A donor in a parabolic wire

The confinement has ω_x = 0.75 and ω_y = 0.75. In effective atomic units and without spin, H = ½p² + (9/32)x² + (9/32)y² − 1/r. Enclose E, the second level with L_z = m = 2 and even parity under z → −z, in the 3D continuum.

Bounds, including intermediate ones, are rounded outwards (lower ones down, upper ones up). Gaps and percentages come from the printed numbers.

Expanded, H = H₀ − 1/r with H₀ = ½p² + (9/32)ρ², where ρ² = x² + y². Its transverse frequency is 0.75. Its spectrum in the sector starts at E₀ = 3·0.75 = 2.25.

Dropping the harmonic terms leaves the Coulomb level n = 4, so E ≥ −1/32. The tangent (9/32)ρ² ≥ 1.4882 − 1.96875/ρ² turns |m| = 2 into 0.25 and n into 2.25, so E ≥ 1.3894. Giving 0.075p² to the attraction puts its level n = 4 at −0.03125/0.15. Then H₀ − 0.075p² starts at 2.25·√0.85 ≥ 2.0743. Together, E ≥ 1.8659.

To prove E ≥ ε, show that H − ε has at most one negative eigenvalue. For a share t of the kinetic energy, write H − ε = [t(p² + λ²)/2 − 1/r] + W. The bracket is diagonal in the Sturmians, which are Coulomb functions with the common exponent λ and ⟨1/r⟩ = 1. Its entries are tλn − 1, with n = radial nodes + ℓ + 1, so only the first few are negative. If W ≥ 0, then W ≥ WP(PWP)⁻¹PW for any projector P (Aronszajn), and with P on a few Sturmians that leaves a finite matrix. For one function φ, with w = ⟨s, Wφ⟩ on each Sturmian s, the determinant changes sign, so that one negative eigenvalue is lifted, if ⟨φ, Wφ⟩ + Σw²/(tλn − 1) < 0. Sturmians left out of a table have w = 0.

Take t = 0.11, λ = 2 and ε = 1.9. Then H₀ − 0.055p² starts at 2.25·√0.89 ≥ 2.1226. That is at least ε + tλ²/2 = 2.12, so W ≥ 0. For the single Sturmian φ with nℓ = 4d,
  Wφ = [7.12/r − 3.9 + (9/32)ρ²]φ.
The table has each operator's element between s and φ at λ = 1. By scaling, w is their sum with the weights −3.9/2 = −1.95 and 0.28125/2³ ≈ 0.035156, plus 7.12 for s = φ.
s (nℓ) | overlap | ρ² | w | tλn − 1 | w²/(tλn − 1)
3d | −√6/2 | −18√6 | 0.8382 | −0.34 | −2.066
4d | 4 | 108 | 3.117 | −0.12 | −80.96
5d | −√14/2 | −216√14/7 | −0.4109 | 0.1 | 1.688
5g | 0 | 25√42/7 | 0.8137 | 0.1 | 6.621
6d | 0 | 90√21/7 | 2.071 | 0.32 | 13.40
6g | 0 | −16√105/7 | −0.8234 | 0.32 | 2.119
7d | 0 | −18√21/7 | −0.4143 | 0.54 | 0.3179
7g | 0 | √2310/7 | 0.2414 | 0.54 | 0.1079
The last column and ⟨φ, Wφ⟩ = 3.117 add up to −56 < 0. That lifts one of the two negative eigenvalues, so E ≥ 1.9.

Now P takes all Sturmians with n ≤ N. The upper bound is Rayleigh–Ritz's in the same shells, with its own λ, and both are checked in interval arithmetic.
N | functions | λ | t | lower | upper | gap/binding | seconds, given λ
4 | 2 | 1.7 | 0.12 | 1.93 | 3.9 | 16 | 0.009
5 | 4 | 2.1 | 0.081 | 1.97 | 2.85 | 7.2 | 0.01
7 | 9 | 2.1 | 0.066 | 2.02 | 2.46 | 3.6 | 0.01
9 | 16 | 2.1 | 0.056 | 2.062 | 2.30 | 2.0 | 0.01
12 | 30 | 2.1 | 0.045 | 2.099 | 2.221 | 1.0 | 0.01
16 | 56 | 2.1 | 0.0402 | 2.115 | 2.164 | 0.40 | 0.03
22 | 110 | 2.5 | 0.0302 | 2.1205 | 2.1377 | 0.14 | 0.05
30 | 210 | 2.5 | 0.029 | 2.1257 | 2.1300 | 0.035 | 0.08
42 | 420 | 3 | 0.0216 | 2.12822 | 2.12860 | 0.0031 | 0.7
53 | 676 | 3 | 0.0215 | 2.128472 | 2.128511 | 3.2e-4 | 2
The binding energy obeys 0.121489 ≤ E₀ − E ≤ 0.121528, and relative gaps use its lower end. The earlier lower bounds fall short of the best upper one by 1780% (free atom), 608% (tangent), 216% (shared kinetic energy) and 188% (one-function projection). For a host like ZnSe (mass 0.16, permittivity 9) the energy unit is 53.8 meV, so this level lies about 6.54 meV below E₀.

Keeping only the lowest angular momenta, at N = 30 and the same λ, with t searched afresh:
max ℓ | its weight in ψ at N = 53 (uncertified) | lower | upper
2 | 0.0617 | 1.94 | 3.4
4 | 0.1481 | 2.02 | 2.69
6 | 0.2285 | 2.070 | 2.41
8 | 0.2014 | 2.096 | 2.29
10 | 0.1431 | 2.109 | 2.220

The best Ritz function's moments (uncertified) are ⟨1/r⟩ ≈ 0.193, ⟨ρ²⟩ ≈ 3.96 and ⟨z²⟩ ≈ 40.6.

Other levels, bounded the same way:
sector | level | lower | upper | level − E ≥ | ≤
m = 0, even in z | 1 | −0.18536 | −0.18535 | −2.31388 | −2.31382
m = 0, odd in z | 1 | 0.46809 | 0.46810 | −1.66043 | −1.66037
m = 1, even in z | 1 | 0.96465 | 0.96466 | −1.16387 | −1.16381
m = 2, even in z | 1 | 1.83191 | 1.83193 | −0.29661 | −0.29654

Varying a factor on the confining frequencies:
factor | E₀ | binding at least | at most
0.3 | 0.675 | 0.09289 | 0.09290
0.7 | 1.575 | 0.11271 | 0.11280
1 | 2.25 | 0.12148 | 0.12153
1.4 | 3.15 | 0.1295 | 0.1311